Grand potential of free fermions on a three-dimensional net with coordination 4 and 6 at T = 1

The infinite net has sites A, B and C in each cell (r₁,r₂,r₃). The bonds are A–B, A–B(0,−1,0), A–C, A–C(0,0,−1), B–B(1,0,0), B–C, B–C(0,1,−1), C–C(1,0,0) and their translates, where a bare letter means cell 0. Spinless fermions hop with the one-particle matrix h, whose elements are −1 on every bond, with site energies −1 on A and 1 on B, C measured from the chemical potential. With Boltzmann's constant 1, bound W = 1/6 − T ln 2 − Ω, where Ω is the grand potential per site.

Bounds are rounded outwards (lower ones down, upper ones up), and the gaps between them come from the printed numbers.

Over h's eigenvalues ε, Ω = ⟨ε⟩/2 − T⟨ln 2cosh(ε/2T)⟩. So W is the mean of g(x) = ln cosh((1/2)√x) over the spectrum of x = h². As a sum of T ln(1 + x/ν²) over Matsubara frequencies ν, g has derivatives of alternating sign. The absolute entries of h map the site weights (3, 4, 4) to (19, 26, 26), at most 13/2 times as much, so x ≤ 169/4.

Summing the squares in a row of hᵏ gives the diagonal of h²ᵏ.
At A, h²: 5×1² = 5; h⁴: 5² + 20×1² = 45; h⁶: 5×9² + 2×4² + 4×3² + 10×2² + 40×1² = 553; h⁸: 45² + 4×18² + 8×17² + 8×15² + 2×8² + 2×6² + 18×4² + 20×3² + 22×2² + 48×1² = 8237.
At B and C, h²: 7×1² = 7; h⁴: 7² + 6×2² + 18×1² = 91; h⁶: 2×16² + 2×15² + 11² + 2×9² + 4×4² + 10×3² + 14×2² + 30×1² = 1485; h⁸: 91² + 4×44² + 2×36² + 2×28² + 4×25² + 2×18² + 4×17² + 2×16² + 4×15² + 4×9² + 12×6² + 12×4² + 26×3² + 26×2² + 32×1² = 27219.

For k = 0, 1, …, the moments mₖ = ⟨xᵏ⟩ begin 1, 19/3, 227/3, 3523/3, 62675/3, 402473, 24465971/3, 513110267/3. The means of (169/4 − x)xᵏ begin 431/12, 2303/12, 24271/12, 344687/12, 5762399/12, 106189927/12.

A Gauss, Radau or Lobatto rule replaces the spectrum by a few weighted nodes with the same moments up to order K, fixing none, one or both ends of x's range as nodes. The others are the roots of a polynomial that is orthogonal under the weight which vanishes at those ends. The rule integrates a Hermite interpolant of g, whose remainder has one sign, so rules with a node at 0 give lower bounds and the others upper bounds.
K = 1: Lobatto gives (431/507) g(0) + (76/507) g(169/4), so W ≥ 0.383.
   Gauss gives g(19/3), so W ≤ 0.643.
K = 2: Radau gives (320/681) g(0) + (361/681) g(227/19), so W ≥ 0.565.
   Radau gives 0.9732 g(2303/431) + 0.02682 g(169/4) ≈ 0.542 + 0.069, so W ≤ 0.611.
K = 3: Lobatto gives 0.41908 g(0) + 0.57426 g(10.54) + 0.0066581 g(169/4) ≈ 0 + 0.556 + 0.017, so W ≥ 0.573.
   Gauss, from the roots of 20x² − 391x + 963, gives 0.74995 g(2.890) + 0.25005 g(16.66) ≈ 0.2435 + 0.3412, so W ≤ 0.585.
K = 4: Radau, from the roots of 107x² − 2716x + 12609, gives 0.277897 g(0) + 0.576348 g(6.11623) + 0.145755 g(19.2669) ≈ 0 + 0.3598 + 0.2207, so W ≥ 0.5805.
   Radau, from the roots of 322312x² − 5791499x + 12795795, gives 0.710042 g(2.57980) + 0.288489 g(15.3888) + 0.00146913 g(169/4) ≈ 0.207905 + 0.371537 + 0.003759, so W ≤ 0.5833.
K = 5: Lobatto, from the roots of x² − 23.95761x + 102.8173, gives 0.257266 g(0) + 0.573004 g(5.60115) + 0.169386 g(18.3565) + 0.000343725 g(169/4) ≈ 0 + 0.33225 + 0.24777 + 0.00088, so W ≥ 0.58090.
   Gauss, from the roots of 11826x³ − 379388x² + 2942077x − 3813795, gives 0.537979 g(1.61614) + 0.3691 g(9.533) + 0.09294 g(20.93) ≈ 0.10207 + 0.33043 + 0.14913, so W ≤ 0.58163.

Gaps are relative to the last row's midpoint, W ≈ 0.581, and K = 9 is skipped.
K | W ≥ | W ≤ | gap/W
6 | 0.58135 | 0.58154 | 0.033%
7 | 0.581377 | 0.581429 | 0.0090%
8 | 0.581409 | 0.581423 | 0.0024%
10 | 0.5814131 | 0.5814142 | 0.00019%
11 | 0.58141325 | 0.58141355 | 5.2×10⁻⁵%
These rules and 14 exact moments took 0.2 s. The high-temperature series begins 19/24 − 227/576 + 3523/8640 − 213095/387072 ≈ 0.2548, with growing terms from the second on. At K = 8, knowing only x ≤ 169/2 gives W ≤ 0.581426, and having no ceiling W ≤ 0.581429, which multiply the gap by 1.2 and 1.4.

Now reverse the hopping's sign on the C–C(1,0,0) bonds.
At A, h²: 5×1² = 5; h⁴: 5² + 20×1² = 45; h⁶: 5×9² + 4×3² + 2×2² + 40×1² = 489.
At B and C, h²: 7×1² = 7; h⁴: 7² + 2×2² + 18×1² = 75; h⁶: 2×12² + 3×11² + 2×9² + 2×3² + 6×2² + 38×1² = 893.
The moments become 1, 19/3, 65, 2275/3, 28435/3, 124073, …, first differing at m₂. With the same K for both models, it takes K = 3 to prove that this lowers Ω, by W ≥ 0.588 against the old bound, W ≤ 0.585.